The order of the low levels of BHeH⁶⁺ (isosceles triangle with apex angle 90°, R = 1 bohr)

Two electrons move in the continuum around fixed nuclei: He and H are each a distance R from B, at an angle of 90°, where R = 1. In atomic units Ĥ = h₁ + h₂ + 1/r₁₂, with h = −∇²/2 − 2/r_He − 5/r_B − 1/r_H. Energies omit the nuclear repulsion, 5/1 + 10/1 + 2/1.414 ≈ 16.414. The point group is Cs, with He at (0.76, 0, 0), B at (−0.23, −0.16, 0) and H at (−0.39, 0.82, 0). Levels are numbered 1¹A′, 2¹A′, … in each sector. How much of their order can be proved?

Bounds are rounded outwards (lower ones down, upper ones up). Gaps come from the printed numbers.

The states of h below −1.51 are counted by the eigenvalues above 1 of its Birman–Schwinger kernel. Expanding that in 1950 Sturmians, with a bound on the rest, shows that eigenvalue number 31 is at most 0.96, so there are only 30: 20×a′ + 10×a″. Gaussian orbitals |i⟩ approximate those, and 6×a′ + 2×a″ more allow for correlation. Bounds on their residuals prove h ≥ Σ eᵢ|i⟩⟨i| − 1.51(1 − P), where P projects on all 38. These are the main ones used below, with their radius about the centre of charge, their mean inverse distance from each kind of centre (which shows where they sit) and their e:

orbital | √⟨r²⟩ | ⟨1/r_He⟩ | ⟨1/r_B⟩ | ⟨1/r_H⟩ | e
1a′ | 0.436 | 1.02 | 4.99 | 1.01 | −15.536
2a′ | 0.853 | 2.27 | 1.34 | 0.82 | −7.447
3a′ | 0.948 | 0.89 | 1.35 | 1.61 | −6.196
1a″ | 0.959 | 0.92 | 1.38 | 0.86 | −5.666
4a′ | 1.2 | 0.70 | 1.38 | 0.74 | −5.143
5a′ | 1.3 | 1.23 | 1.07 | 0.83 | −4.008

Without repulsion a configuration has its bare energy, the sum of its e. A state with an electron outside P is only known to lie above −15.536 − 1.51 = −17.046, a ceiling on every bound from these orbitals. Bazley's projection restores part of the repulsion: by Cauchy–Schwarz, 1/r₁₂ is at least the operator that is (Q r₁₂ Q)⁻¹ on a set Q of configurations and 0 elsewhere, so that replacement lowers every level. Here Q holds all 1444 products, and the true Ĥ in the same space gives upper bounds (24 s). Each gap is relative to the level's distance below the one-electron ion at −15.521.

level | leading configuration (uncertified) | its bare energy | lower | upper | gap
1¹A′ | (1a′)² 98% | −15.536 − 15.536 = −31.072 | −28.389 | −28.073 | 2.5%
1³A′ | 1a′ 2a′ 99% | −15.536 − 7.447 = −22.983 | −21.906 | −21.866 | 0.63%
2¹A′ | 1a′ 2a′ 97% | −15.536 − 7.447 = −22.983 | −21.759 | −21.674 | 1.4%
2³A′ | 1a′ 3a′ 98% | −15.536 − 6.196 = −21.732 | −20.610 | −20.566 | 0.87%
3¹A′ | 1a′ 3a′ 97% | −15.536 − 6.196 = −21.732 | −20.495 | −20.413 | 1.7%
1³A″ | 1a′ 1a″ 98% | −15.536 − 5.666 = −21.202 | −20.055 | −20.011 | 0.98%
1¹A″ | 1a′ 1a″ 96% | −15.536 − 5.666 = −21.202 | −19.946 | −19.864 | 1.9%
3³A′ | 1a′ 4a′ 98% | −15.536 − 5.143 = −20.679 | −19.639 | −19.601 | 0.93%
4¹A′ | 1a′ 4a′ 95% | −15.536 − 5.143 = −20.679 | −19.514 | −19.426 | 2.3%
4³A′ | 1a′ 5a′ 96% | −15.536 − 4.008 = −19.544 | −18.643 | −18.584 | 1.9%
5¹A′ | 1a′ 5a′ 93% | −15.536 − 4.008 = −19.544 | −18.595 | −18.507 | 2.9%

The same calculation puts every other level at −18.375 or above, so exactly 6·1 + 5·3 = 21 states lie lower, counting each level's spin and spatial degeneracy. The proved order is 1¹A′ < 1³A′ < 2¹A′ < 2³A′ < 3¹A′ < 1³A″ < 1¹A″ < 3³A′ < 4¹A′ < {4³A′, 5¹A′}, with overlapping enclosures in braces.

Separate Temple–Lehmann bounds with correlated Gaussians narrow 1¹A′ to [−28.0889431, −28.0888447], 1³A′ to [−21.870529, −21.869678] and 1³A″ to [−20.016514, −20.015579].

Where one configuration makes up at least half of both a triplet and a singlet of the same symmetry, the best of these enclosures test Hund's rule. The means are those of the pure configuration in each spin:

configuration | levels | ⟨r₁₂⟩ | ⟨1/r₁₂⟩ | singlet − triplet | lower level
1a′ 2a′ | 1³A′, 2¹A′ | 1.02, 0.973 | 1.12, 1.35 | [0.110678, 0.196529] | triplet
1a′ 3a′ | 2³A′, 3¹A′ | 0.992, 0.933 | 1.19, 1.39 | [0.071, 0.197] | triplet
1a′ 1a″ | 1³A″, 1¹A″ | 0.973, 0.909 | 1.23, 1.44 | [0.069579, 0.152514] | triplet
1a′ 4a′ | 3³A′, 4¹A′ | 1.08, 1.04 | 1.10, 1.33 | [0.087, 0.213] | triplet
1a′ 5a′ | 4³A′, 5¹A′ | 1.26, 1.24 | 0.976, 1.08 | [−0.011, 0.136] | undecided